Temple's bound for H₇⁶⁺ as a piece of the body-centred cubic lattice

Nuclei 1–7, each of charge 1, are fixed at (0,1,1), (1,0,0), (1,0,2), (2,1,1), (3,2,0), (3,2,2) and (4,1,1), in units of 2/√3. An electron in ℝ³, at distances r₁, …, r₇ from them, has H = −½Δ − 1/r₁ − … − 1/r₇ in atomic units. We enclose its ground energy E from a trial function's mean ⟨H⟩ and variance σ².

Bounds are rounded outwards (lower ones down, upper ones up), and gaps come from the printed numbers. Each basis's ⟨H⟩ and Eckart's numerator are rounded up, and ρ and Eckart's denominator down.

The point group C₂h makes the sites within {1,7} and {2,3,5,6} equivalent. The distances, which the sums use unrounded, are
site | to 1 | to 2 | to 3 | to 4 | to 5 | to 6 | to 7 | others' charge/distance, summed | ⟨H⟩ in its 1s orbital
1 | 0 | 2 | 2 | 2.31 | 3.83 | 3.83 | 4.62 | 2.17 | −2.60
2 | 2 | 0 | 2.31 | 2 | 3.27 | 4 | 3.83 | 2.25 | −2.68
4 | 2.31 | 2 | 2 | 0 | 2 | 2 | 2.31 | 2.87 | −3.23

The ground state has no node, so the group leaves it unchanged, and all trial functions below are invariant too. If ρ is at most the next level of that symmetry, then ⟨(H−E)(H−ρ)⟩ ≥ 0, so E ≥ ⟨H⟩ − σ²/(ρ − ⟨H⟩) once ⟨H⟩ < ρ. Birman–Schwinger with N Sturmian shells on each of the 7 sites and a bounded tail certifies these floors under the first three such levels:
N | lowest | second | third | time
2 | −4.64 | −4.49 | −4.45 | 20 ms
4 | −3.47 | −2.77 | −2.56 | 20 ms
6 | −3.40 | −2.52 | −2.26 | 60 ms
8 | −3.39 | −2.48 | −2.21 | 0.2 s
12 | −3.382 | −2.467 | −2.185 | 2.0 s
So take ρ = −2.47.

As a first trial function u, add up
2e^(−0.6rᵢ²) + e^(−4rᵢ²) for i = 1,7;
2e^(−0.6rᵢ²) + 2e^(−4rᵢ²) for i = 2,3,5,6;
e^(−0.12r₄²) + 10e^(−0.6r₄²) + 5e^(−4r₄²).
With T = −½Δ and V = T − H, normalized u has ⟨T⟩ = 0.569, ⟨V⟩ = 3.912, ‖Tu‖² = 1.128, 2⟨Tu,Vu⟩ = 6.204 and ⟨V²⟩ = 16.631. So ⟨H⟩ is in [−3.344, −3.343] and σ² = ‖Hu‖² − ⟨H⟩² ≈ 1.128 − 6.204 + 16.631 − 11.178, from unrounded integrals, is at most 0.378, which gives E ≥ −3.344 − 0.378/0.873 ≥ −3.78.

Now give each site Gaussians with exponents 0.03×2.5ʲ, j = 0–31 for s, 1–10 for p, 1–6 for d and 2–4 for f, and keep their combinations of that symmetry; the interval integrals take 11 s. Temple uses the Ritz vector, and Lehmann's bound is Temple's maximized over the basis, which grows in j or in angular momentum, whichever gives the smaller σ². The split is the percentage of σ² within 0.1 of a site, from 0.1 to 1, and beyond 1 (uncertified).
basis | size | ⟨H⟩ | σ² ≤ | split | Temple | Lehmann | its gap/(−E)
s, j≤3 | 12 | −3.312 | 0.530 | 35/53/12 | −3.95 | −3.89 | 17%
s, j≤6 | 21 | −3.363 | 0.319 | 74/19/7 | −3.73 | −3.67 | 9.1%
s, j≤10 | 33 | −3.3647 | 0.0982 | 54/24/22 | −3.475 | −3.465 | 3.0%
s, j≤15 | 48 | −3.3647 | 0.0506 | 12/46/42 | −3.422 | −3.411 | 1.4%
sp, j≤15 | 98 | −3.3772 | 0.0172 | 36/38/26 | −3.397 | −3.393 | 0.47%
spd, j≤15 | 164 | −3.37909 | 0.00568 | 96/2/2 | −3.3854 | −3.3851 | 0.18%
spd, j≤20 | 179 | −3.379097 | 0.000768 | 74/14/12 | −3.37995 | −3.37986 | 0.023%
spd, j≤25 | 194 | −3.379097 | 0.000294 | 31/38/31 | −3.37943 | −3.37933 | 0.0069%
spdf, j≤25 | 227 | −3.3791107 | 0.000115 | 61/22/17 | −3.379238 | −3.379207 | 0.0028%
spdf, j≤31 | 245 | −3.3791107 | 6.21×10⁻⁵ | 27/41/32 | −3.379180 | −3.379151 | 0.0012%
In the last row Temple's bound is 6.21×10⁻⁵/0.909 ≈ 6.8×10⁻⁵ under ⟨H⟩, and beats the Sturmian floor −3.382.

Raising the top exponent from 27940 to 2.7×10⁶ divides σ² by 7.4 and lifts Temple's bound by 0.0055, while the unrounded ⟨H⟩ moves by 8×10⁻⁹. A missing cusp costs variance in proportion to (charge × ψ)² at the site. The best ψ has |ψ| = 0.14 at {1,7}, |ψ| = 0.18 at {2,3,5,6} and |ψ| = 0.58 at {4}, which, counting every site, predicts shares of 8%, 26% and 66% (rounded to total 100%); within 0.1 of the sites, the row spd, j≤15 has 7%, 26% and 67% (rounded to total 100%).

Leaving out some of the 245 functions moves the two unrounded bounds as follows:
left out | ⟨H⟩ rises by | Lehmann falls by
j>10 | 6.7×10⁻⁶ | 0.053
exponents up to 0.075 | 7.6×10⁻⁸ | 6.7×10⁻⁷
p | 0.00059 | 0.0060
d | 0.0011 | 0.0050
f | 1.3×10⁻⁵ | 0.00012
those on {1,7} | 0.0032 | 0.0028
those on {2,3,5,6} | 0.016 | 0.025
those on {4} | 0.023 | 0.012

The second level's floor from N = 2, −4.49, is under E itself and can't serve as ρ. With ρ = −2.77 from N = 4, Temple's last gap would be 0.00010 in place of 6.8×10⁻⁵. Ignoring symmetry, ρ couldn't exceed the first excited level, about −2.946 (uncertified), which would widen the gap at least 2.0-fold. Lehmann's method with two levels under ρ = −2.19 gives E ≥ −3.379141. Its floor for the second level of this symmetry, with the second Ritz value, puts that level in [−2.46100, −2.46081], which is [0.91811, 0.91834] above E. By Eckart's inequality, at most (⟨H⟩ − E)/(ρ − E) ≤ 3.1×10⁻⁵/0.909 ≤ 3.5×10⁻⁵ of the last Ritz vector's squared norm lies outside the true state. Altogether −3.379141 ≤ E ≤ −3.3791107.